Nucleation of superconductivity in a film in a stepped magnetic field

The linearized Ginzburg–Landau operator H = −∂²/∂x² + (−i∂/∂y − A(x))² acts in the continuum strip, with ∂ψ/∂x = 0 at x = 0 and ∂ψ/∂x = 0 at x = 5. The field B = A′ is 0.5 for 0 < x < 1.5, 0 for 1.5 < x < 3 and 1 for 3 < x < 5, and A(0) = 0. Enclose E, the bottom of the spectrum.

Bounds are rounded outwards (lower ones down, upper ones up), and the least values of G and the parabolas' minima are rounded down. Gaps come from the printed numbers.

Here A = ½x, 0.75 and x − 2.25 in turn. For ψ = e^(iky)f(x), the potential for f is (A − k)², with lowest level E(k).

From above, take f = 63 + 4x − 4x² on 0 < x < 4.5, and 0 elsewhere.
x | ∫f² | ∫f′² | ∫Af² | ∫A²f²
0 to 1.5 | 59553/10 | 24 | 175851/80 | 1215243/1120
1.5 to 3 | 39573/10 | 312 | 118719/40 | 356157/160
3 to 4.5 | 8523/10 | 1032 | 9801/10 | 1348407/1120
The best k is ⟨A⟩ ≈ 0.57095, with energy 0.1271 + 0.4194 − 0.3260, so E ≤ 0.221.

At k = 0.5, for any continuous F, expanding ∫(f′ + Ff)² ≥ 0 bounds E(k) by the least of G = F′ − F² + (A − 0.5)².
x | F | G | least
0 to 0.5 | 0.08x | 0.33 − 0.5x + 0.2436x² | 0.140
0.5 to 1 | −0.02 + 0.12x | 0.3696 − 0.4952x + 0.2356x² | 0.110
1 to 1.5 | −0.06 + 0.16x | 0.4064 − 0.4808x + 0.2244x² | 0.148
1.5 to 2 | 0.12x | 0.1825 − 0.0144x² | 0.124
2 to 2.5 | −0.08 + 0.16x | 0.2161 + 0.0256x − 0.0256x² | 0.120
2.5 to 3 | −0.38 + 0.28x | 0.1981 + 0.2128x − 0.0784x² | 0.130
3 to 3.5 | −0.38 + 0.28x | 7.6981 − 5.2872x + 0.9216x² | 0.130
3.5 to 4 | 0.88 − 0.08x | 6.7081 − 5.3592x + 0.9936x² | 0.122
4 to 4.5 | 5.04 − 1.12x | −18.9591 + 5.7896x − 0.2544x² | 0.128
4.5 to 5 | 12.78 − 2.84x | −158.6059 + 67.0904x − 7.0656x² | 0.206
The boundary terms have the right sign, as F(0) = 0 ≥ 0 and F(5) = −1.42 ≤ 0, so E(0.5) ≥ 0.110, against an uncertified estimate of 0.197.

A ranges from 0 to 2.75, and beyond those k the potential only rises. In between, E(k) − k² is a minimum of functions linear in k, so it's concave and lies above its chords. Fine step potentials bound E(k) at each node:
k | E(k) ≥ | parabola below E back to the last node (rounded) | its minimum
0 | 0.418 | – | –
0.5 | 0.196 | k² − 0.9440k + 0.4180 | 0.195 at 0.47
0.6 | 0.197 | k² − 1.0900k + 0.4910 | 0.193 at 0.55
0.8 | 0.238 | k² − 1.1950k + 0.5540 | 0.197 at 0.6
1.3 | 0.473 | k² − 1.6300k + 0.9020 | 0.237 at 0.82
1.8 | 0.544 | k² − 2.9580k + 2.6284 | 0.440 at 1.48
2.75 | 0.994 | k² − 4.0763k + 4.6414 | 0.487 at 2.04
The weakest stretch, 0.5 to 0.6, gives E ≥ 0.193.

Finite elements at k = 0.544 give E ≤ 0.195647. Adding nodes where the bound is weakest, with each E(k) bounded to five places:
nodes | weakest k | lower | gap/max abs(B) | seconds
2 | 1.27 | −1.2 | 1.4 | 0.1
4 | 0.75 | 0.174 | 0.022 | 0.2
7 | 0.55 | 0.19488 | 7.7e-4 | 0.3
9 | 0.54 | 0.195624 | 2.3e-5 | 0.4
With 9 nodes, the parabolas stay above the unrounded upper bound outside [0.5, 0.55], so any minimizing k lies there.

At k = 0.544, ⟨x⟩ ≈ 1.36, ⟨(A − k)²⟩ ≈ 0.0922 and E″ ≈ 1.4, and the regions hold 0.5998, 0.3432 and 0.0570 of the state (uncertified).